Heisenberg network of six spins with a mode that reaches three spins

With Pauli matrices X, Y, Z, and no cut-off on the quanta, whose energy is the unit,
H = h + a†a + gV(a + a†), g = 0.4,
h = 0.5(X₁X₂ + Y₁Y₂ + Z₁Z₂ + X₁X₆ + Y₁Y₆ + Z₁Z₆ + X₂X₃ + Y₂Y₃ + Z₂Z₃ + X₂X₄ + Y₂Y₄ + Z₂Z₄ + X₂X₅ + Y₂Y₅ + Z₂Z₅ + X₃X₄ + Y₃Y₄ + Z₃Z₄ + X₃X₅ + Y₃Y₅ + Z₃Z₅ + X₃X₆ + Y₃Y₆ + Z₃Z₆ + X₄X₅ + Y₄Y₅ + Z₄Z₅),
V = Z₁ + Z₂ + Z₅.
Enclose the lowest energy E.

Bounds, which may include a small safety margin, are rounded outwards (lower ones down, upper ones up). Gaps come from the printed numbers.

h has the lowest level −5.500. With |A|² = A†A, dropping |a + gV|² leaves h − 0.16V² ≥ −5.806, where
V² = 3 + 2(Z₁Z₂ + Z₁Z₅ + Z₂Z₅).
The bound ignores the commutators
C = [h, V] = i(X₁Y₆ − Y₁X₆ + X₂Y₃ − Y₂X₃ + X₂Y₄ − Y₂X₄ − X₃Y₅ + Y₃X₅ − X₄Y₅ + Y₄X₅),
D = [V, C] = −2(X₁X₆ + Y₁Y₆ + X₂X₃ + Y₂Y₃ + X₂X₄ + Y₂Y₄ + X₃X₅ + Y₃Y₅ + X₄X₅ + Y₄Y₅),
C†C = 10 − 2(Z₁Z₆ + Z₂Z₃ + Z₂Z₄ + Z₃Z₅ + Z₄Z₅) + 4(X₂X₅ + Y₂Y₅ + X₃X₄ + Y₃Y₄) + 2(X₁X₂Y₃Y₆ − X₁Y₂X₃Y₆ − Y₁X₂Y₃X₆ + Y₁Y₂X₃X₆ + X₁X₂Y₄Y₆ − X₁Y₂X₄Y₆ − Y₁X₂Y₄X₆ + Y₁Y₂X₄X₆ − X₁X₃Y₅Y₆ + X₁Y₃X₅Y₆ + Y₁X₃Y₅X₆ − Y₁Y₃X₅X₆ − X₁X₄Y₅Y₆ + X₁Y₄X₅Y₆ + Y₁X₄Y₅X₆ − Y₁Y₄X₅X₆ − X₂X₃Y₄Y₅ − X₂Y₃X₄Y₅ − Y₂X₃Y₄X₅ − Y₂Y₃X₄X₅) + 4(X₂Y₃Y₄X₅ + Y₂X₃X₄Y₅).

Eigenstates have ⟨[H, Va]⟩ = ⟨(C − V)a − gV²⟩ = 0. Adding cg times this and its adjoint turns the square into |a + g(1 − c)V − gcC|², and leaves h − g²[(1 + c²)V² − c(1 − c)D + c²C†C]. Its lowest level, a lower bound on E for any c, is at least −5.682 at c = 0.1, −5.655 at 0.15, −5.651 at 0.2, −5.669 at 0.25 and −5.712 at 0.3 (near the best of eleven values tried, 20 ms in all). For c = 0.2 the operator is
h − 0.1664V² + 0.0256D − 0.0064C†C = −0.5632 + 0.5(X₁X₂ + Y₁Y₂ + Z₃Z₄ + X₃X₆ + Y₃Y₆ + Z₃Z₆) + 0.1672(Z₁Z₂ + Z₂Z₅) − 0.3328Z₁Z₅ + 0.4488(X₁X₆ + Y₁Y₆ + X₂X₃ + Y₂Y₃ + X₂X₄ + Y₂Y₄ + X₃X₅ + Y₃Y₅ + X₄X₅ + Y₄Y₅) + 0.5128(Z₁Z₆ + Z₂Z₃ + Z₂Z₄ + Z₃Z₅ + Z₄Z₅) + 0.4744(X₂X₅ + Y₂Y₅ + X₃X₄ + Y₃Y₄) − 0.0128(X₁X₂Y₃Y₆ − X₁Y₂X₃Y₆ − Y₁X₂Y₃X₆ + Y₁Y₂X₃X₆ + X₁X₂Y₄Y₆ − X₁Y₂X₄Y₆ − Y₁X₂Y₄X₆ + Y₁Y₂X₄X₆ − X₁X₃Y₅Y₆ + X₁Y₃X₅Y₆ + Y₁X₃Y₅X₆ − Y₁Y₃X₅X₆ − X₁X₄Y₅Y₆ + X₁Y₄X₅Y₆ + Y₁X₄Y₅X₆ − Y₁Y₄X₅X₆ − X₂X₃Y₄Y₅ − X₂Y₃X₄Y₅ − Y₂X₃Y₄X₅ − Y₂Y₃X₄X₅) − 0.0256(X₂Y₃Y₄X₅ + Y₂X₃X₄Y₅).

The adiabatic bound works with the coordinate q = (a + a†)/2 instead. The zero-point energy of an oscillator of frequency κ gives a†a ≥ (1 − κ²)q² − (1 − κ)/2, and what is left can be minimized at each q. The lowest level of h + 0.8qV is concave in q, so it lies above its chords, and its slope is at most 2.4 in size. At q = 0, ±0.2, …, ±1.4 it is at least −5.501, −5.52, −5.577, −5.666, −5.784, −5.927, −6.094, −6.286. With κ = 0.65 the worst piece is −5.501 − 0.095q + 0.5775q² − 0.175, at q ≈ 0.082, so E ≥ −5.680. A finer and wider grid gives −5.634 at κ = 0.75, and a coherent state at q = 0 gives E ≤ −5.499.

Ritz gives −5.5788 with 1 quantum, −5.5873 with 2 and −5.588619 with 4. From below, E ≥ x if every 64×64 pivot Fₙ = h + n − x − (n + 1)g²VFₙ₊₁⁻¹V is positive, where a completed square shows Fₙ ≥ n/2 for large n. With that and Ritz at 18 quanta, E is in [−5.5886377, −5.5886376] (80 ms). Relative to the shift from h's level (≈ 0.0886) the gaps are 245% (square), 70% (commutator) and 51% (adiabatic).

uncertified means | h | V² | D | C†C
lowest level at c = 0 | −5.45 | 2.21 | 10.80 | 14.96
at c = 0.2 | −5.49 | 1.92 | 9.78 | 14.88
Ritz state, with ⟨a†a⟩ ≈ 0.041 | −5.43 | 1.82 | 9.33 | 16.10

As g varies, with the lower bounds on the left:
g | square | commutator (c) | adiabatic (κ) | E | coherent state
0.1 | −5.517 | −5.509 (0.15) | −5.509 (0.985) | [−5.506, −5.505] | −5.499
0.2 | −5.569 | −5.536 (0.2) | −5.532 (0.94) | [−5.521, −5.520] | −5.499
0.3 | −5.662 | −5.582 (0.2) | −5.576 (0.85) | [−5.548, −5.547] | −5.499
0.4 | −5.806 | −5.651 (0.2) | −5.634 (0.75) | [−5.589, −5.588] | −5.499
0.6 | −6.370 | −5.908 (0.2) | −5.936 (0.15) | [−5.753, −5.752] | −5.505
0.8 | −7.906 | −7.840 (0.05) | −8.272 (0.05) | [−7.793, −7.792] | −7.780